Barta bounds for the odd (2,2) level of charges 2 and −1 in a plane at R = 25

An electron in ℝ² has H = −½Δ − 2/r_A + 1/r_B in atomic units, with A and B fixed 25 apart. With ξ = (r_A+r_B)/25 and η = (r_B−r_A)/25, the odd (2,2) state is y f(ξ)g(η), y being the coordinate across the axis, where f has 2 nodes and g has 2 nodes. We enclose its energy E without any integral.

Bounds are rounded outwards (lower ones down, upper ones up). Gaps come from the printed bounds.

For E = −(2/625)p², 2r_Ar_B(H−E) acts on fg as the sum of
X = −(ξ²−1)∂² − 3ξ∂ + p²(ξ²−1) − 25ξ and Y = −(1−η²)∂² + 3η∂ + p²(1−η²) − 75η.
X's third eigenvalue α and Y's third β grow with p and cancel at this level, so α + β ≥ 0 at some p proves E ≥ −(2/625)p². Barta's inequality, applied between the nodes, keeps them within the ranges of Xf/f and Yg/g for trial functions with the right numbers of nodes. These ratios have poles unless Xf and Yg vanish at the nodes.

From below, take p = 3.25, t = (ξ−1)/(ξ+1) in [0,1), and f = (ξ+1)^(2.3462) e^(−3.25ξ)h(t). Then Xf/f has the term (6.5×3.8462 − 25)ξ ≥ 0.0003, and the rest is −18.7696 − 6.6778t − [t(1−t)²h″ + (1.5 − 10.3076t − 4.1924t²)h′]/h. Put h = (t−0.07633)(t−0.26481)exp(∫v dt) with v ≈ 0.0173 − 0.0028t, which makes Xf vanish at 0.07633 and 0.26481. That makes the rest
6.5204 + 0.0268t − 0.0500t² + 0.0017t³ + 0.0001t⁴ − (8×10⁻⁶)t⁵,
whose turning and end values are 6.5204 at t = 0, 6.5240 at 0.27 and 6.4990 at 1. Adding the ξ term's 0.0003, α ≥ 6.499.
Put g = (η−0.6876)(η−0.928)exp(∫v dη) with v = ℓ + (η−0.6876)(η−0.928)(0.6658 − 0.3117η), where ℓ ≈ 6.8259 − 1.0323η has the least degree that makes Yg vanish at 0.6876 and 0.928. Then Yg/g = 10.5625 − 75η − 10.5625η² − (1−η²)(50.2659 − 31.1134η + 21.3440η² − 9.9152η³ + 2.8055η⁴ − 0.7290η⁵ + 0.0972η⁶) + 3η(7.2507 − 2.3068η + 1.1694η² − 0.3117η³) − (−33.5821 − 20.2977η + 5.0336η² − 3.6704η³ + 1.2468η⁴), the last bracket coming from differentiating the factor (η−0.6876)(η−0.928). That is
−6.1214 − 1.8368η + 6.4054η² − 14.0197η³ + 16.3566η⁴ − 9.1862η⁵ + 2.7084η⁶ − 0.7290η⁷ + 0.0972η⁸,
whose turning and end values are 45.2179 at η = −1, −6.4339 at 0.64 and −6.3255 at 1. So β ≥ −6.434, α + β ≥ 0.065, and E ≥ −(2/625)(3.25)² ≥ −0.03380. Here and below, coefficients are shown rounded, but each step and value uses the exact ones.

From above, take p = 3.2, and f = (ξ+1)^(2.4062) e^(−3.2ξ)h(t). Then Xf/f has the term (6.4×3.9062 − 25)ξ ≤ −0.00032, and the rest is −19.009 − 6.993t − [t(1−t)²h″ + (1.5 − 9.9876t − 4.3124t²)h′]/h. Put h = (t−0.07828)(t−0.26979)exp(∫v dt) with v ≈ 0.021 + 0.002t, which makes Xf vanish at 0.07828 and 0.26979. That makes the rest
5.682 − 0.021t + 0.048t² − 0.002t³ − (8×10⁻⁵)t⁴ − (5×10⁻⁶)t⁵,
whose turning and end values are 5.682 at t = 0, 5.679 at 0.22 and 5.707 at 1. Adding the ξ term's −0.00032, α ≤ 5.71.
Put g = (η−0.6883)(η−0.9278)exp(∫v dη) with v = ℓ + (η−0.6883)(η−0.9278)(2.0699 − 4.0251η), where ℓ ≈ 7.039 − 1.311η has the least degree that makes Yg vanish at 0.6883 and 0.9278. Then Yg/g = 10.24 − 75η − 10.24η² − (1−η²)(62.684 − 103.690η + 183.536η² − 191.237η³ + 131.701η⁴ − 69.029η⁵ + 16.201η⁶) + 3η(8.361 − 7.226η + 8.575η² − 4.025η³) − (−39.187 − 2.632η − 4.168η² − 21.290η³ + 16.100η⁴)
= −13.257 + 56.406η − 148.603η² + 134.561η³ + 23.659η⁴ − 122.208η⁵ + 115.499η⁶ − 69.029η⁷ + 16.201η⁸,
whose turning and end values are −6.229 at η = −1, −128.045 at −0.75, −6.062 at 0.34, −6.556 at 0.61, −6.048 at 0.88 and −6.770 at 1. So β ≤ −6.04, α + β ≤ −0.33, and E ≤ −(2/625)(3.2)² ≤ −0.03276.

At p = 3.25, α's floor 6.499 becomes 0.64 with the node 0.07633 at 0.06633, −97.18 with the node 0.07633 at 0.08633, −55.43 with the node 0.26481 at 0.25481 and 3.77 with the node 0.26481 at 0.27481. At p = 3.25, β's floor −6.434 becomes −21.04 with the node 0.6876 at 0.6376, −508.99 with the node 0.6876 at 0.7376, −1809.39 with the node 0.928 at 0.878, −6882.68 with the node 0.928 at 0.978, −6.92 without the coefficient 0.6658 and −6.50 without the coefficient −0.3117. Without (ξ+1)^(2.3462), Xf/f would fall like −15.25ξ and give no bound.

Tuning p, the nodes and the polynomials in the two exponents, of the listed degrees in t and η, gives these bounds on E. It starts from a fit to the finite-difference results below. The slack is how far the floors lie under α and β at the true p.
degrees | lower | upper | gap/(−E) | slack under α, β | time
2, 2 | −0.0340 | −0.0193 | 44% | 3×10⁻⁶, 0.3 | 0.2 s
2, 3 | −0.0337 | −0.0309 | 8.3% | 3×10⁻⁶, 0.05 | 0.2 s
3, 4 | −0.03366 | −0.03314 | 1.5% | <10⁻⁶, 0.01 | 0.2 s
3, 5 | −0.03365 | −0.03352 | 0.39% | <10⁻⁶, 0.002 | 0.3 s
4, 6 | −0.033645 | −0.033613 | 0.095% | <10⁻⁶, 0.001 | 0.3 s
5, 8 | −0.0336442 | −0.0336410 | 0.0095% | <10⁻⁶, 0.0001 | 0.3 s
6, 10 | −0.03364426 | −0.03364376 | 0.0015% | <10⁻⁶, 0.0002 | 0.4 s

Finite differences, uncertified, give E ≈ −0.0336440 and α = −β ≈ 6.397, with f vanishing at t ≈ 0.077 and 0.266 and g vanishing at η ≈ 0.687 and 0.928.